Lowest energy at 5 flux quanta per cell in a rectangular lattice with plane group p2mg

A spinless charge in the infinite plane has H = (−i∇ − A)² + V, with

V = −0.2 C₁ − 0.1 C₂ + 0.1 C₃
C₁ = cos y
C₂ = sin x sin y
C₃ = cos 2x cos y

The coordinates are the phases bᵢ·r of the cell's reciprocal basis, so ∇² = ∂x² + 2∂y², with energies in units of ħ²b₁²/2m. Reciprocal vectors G = (h, j) have integer entries, and |G|² = h² + 2j². Lengths are in units of 1/b₁. The field B = curl A is uniform, and B times the cell's area is 2π × 5. Bound the bottom E₀ of the spectrum.

Bounds are rounded outwards (lower ones down, upper ones up) unless marked ≈, and the factors exp(−X/2) and √(1 − exp(−X)) below are rounded up. Percentages come from the printed numbers.

The cell's area is 4π²/√2, so B ≈ 1.1253954, and without V the Landau levels are (2n + 1)B. Term by term V ≥ −(0.2×1 + 0.1×1 + 0.1×1) = −0.4, and subdividing the cell proves V ≥ v = −0.317. Hence E₀ ≥ B + v ≥ 0.808. By the diamagnetic inequality, E₀ is also at least its value with no field, which plane waves put above −0.012. To mix the two, let K = (−i∇ − A)² ≥ B and write H = 0.9K + (0.1K + V). The bracket is at least the bottom of −0.1∇² + V, which plane waves put above −0.088. So E₀ ≥ 0.9B − 0.088 ≥ 0.924, better than either.

Let P project on the lowest Landau level. It turns a wave exp(iG·r) into exp(−X/2) times a unitary, with X = |G|²/2B. These are the waves of V and V²:

wave | G² | sum of coefficients' sizes ≤ | X | exp(−X/2) ≤
C₁ | 2 | 1 | 0.889 | 0.642
C₂ | 3 | 1 | 1.333 | 0.514
C₃ | 6 | 1 | 2.67 | 0.264
C₄ = cos 2x | 4 | 1 | 1.777 | 0.412
C₅ = cos 2y | 8 | 1 | 3.55 | 0.170
C₆ = sin x sin 2y | 9 | 1 | 4.00 | 0.136
C₇ = cos 2x cos 2y | 12 | 1 | 5.33 | 0.070
C₈ = cos 4x | 16 | 1 | 7.11 | 0.029
C₉ = sin 3x sin 2y | 17 | 1 | 7.55 | 0.023
C₁₀ = cos 4x cos 2y | 24 | 1 | 10.7 | 0.005

So ‖PVP‖ ≤ 0.2×0.642 + 0.1×0.514 + 0.1×0.264 = 0.2062. Each wave leaks out of the level with amplitude √(1 − exp(−X)), so the squared coupling to higher levels is at most (0.2×0.768 + 0.1×0.859 + 0.1×0.965)² ≤ 0.1129. It's also at most ‖PV²P‖, and
V² = 0.025 − 0.0225 C₄ + 0.02 C₅ + 0.025 C₆ − 0.0175 C₇ + 0.0025 C₈ − 0.005 C₉ + 0.0025 C₁₀
makes that at most 0.025 + 0.0225×0.412 + 0.02×0.17 + 0.025×0.136 + 0.0175×0.07 + 0.0025×0.029 + 0.005×0.023 + 0.0025×0.005 ≤ 0.0425. The two blocks of H are at least B − 0.2062 ≥ 0.9191 and 3B + v ≥ 3.0591. The 2×2 matrix with that diagonal and squared coupling 0.0425 gives E₀ ≥ 0.899, which is no improvement. From above, the level's Gaussian state damps each wave by exp(−X). Centred at (1/2, 1/6)π, where C₁ ≈ 0.87, C₂ ≈ 0.50 and C₃ ≈ −0.87, it gives E₀ ≤ 1.035.

The unitaries for (1, 0) and (0, 1) commute up to exp(±2πi × 1/5), so they reduce to 5×5 clock and shift matrices, times phases exp(iθ₁) and exp(iθ₂). Now let P keep N levels. At each θ, Ritz's method gives an upper bound. Any E < (2N + 1)B + v is a lower one if no eigenvalue falls below it on subtracting [PV²P − (PVP)²]/[(2N + 1)B + v − E] (Schur). The best state's energy is stationary in θ, so a grid of half-spacing δ misses it by at most ½Σ|V(G)|(|h| + |j|)²δ² ≈ 0.750δ², an allowance that the lower bounds include.

N | (2N + 1)B + v | E₀ ≥ | E₀ ≤ | width/(B − E₀) | allowance for θ | time
1 | 3.06 | 0.9866 | 0.9924 | 4.3% | 0.00010 | 0.3 s
2 | 5.31 | 0.9894 | 0.9920 | 1.9% | 1.1×10⁻⁵ | 1.0 s
4 | 9.81 | 0.98973 | 0.98984 | 0.081% | 1.1×10⁻⁵ | 1.6 s
8 | 18.81 | 0.989747 | 0.989760 | 0.0096% | 1.1×10⁻⁵ | 3.2 s

So 0.989747 ≤ E₀ ≤ 0.989760, and the lattice lowers the energy by between 0.135635 and 0.135649. The lowest level's upper bound alone finds 98% of the proved 0.135635. At other fields:

flux quanta | B | E₀ | B − E₀
0 | 0 | [−0.012, −0.011] | [0.011, 0.012]
3 | 0.6752 | [0.571, 0.573] | [0.102, 0.105]
5 | 1.1253954 | [0.989747, 0.989760] | [0.135635, 0.135649]
10 | 2.2508 | [2.073, 2.074] | [0.176, 0.178]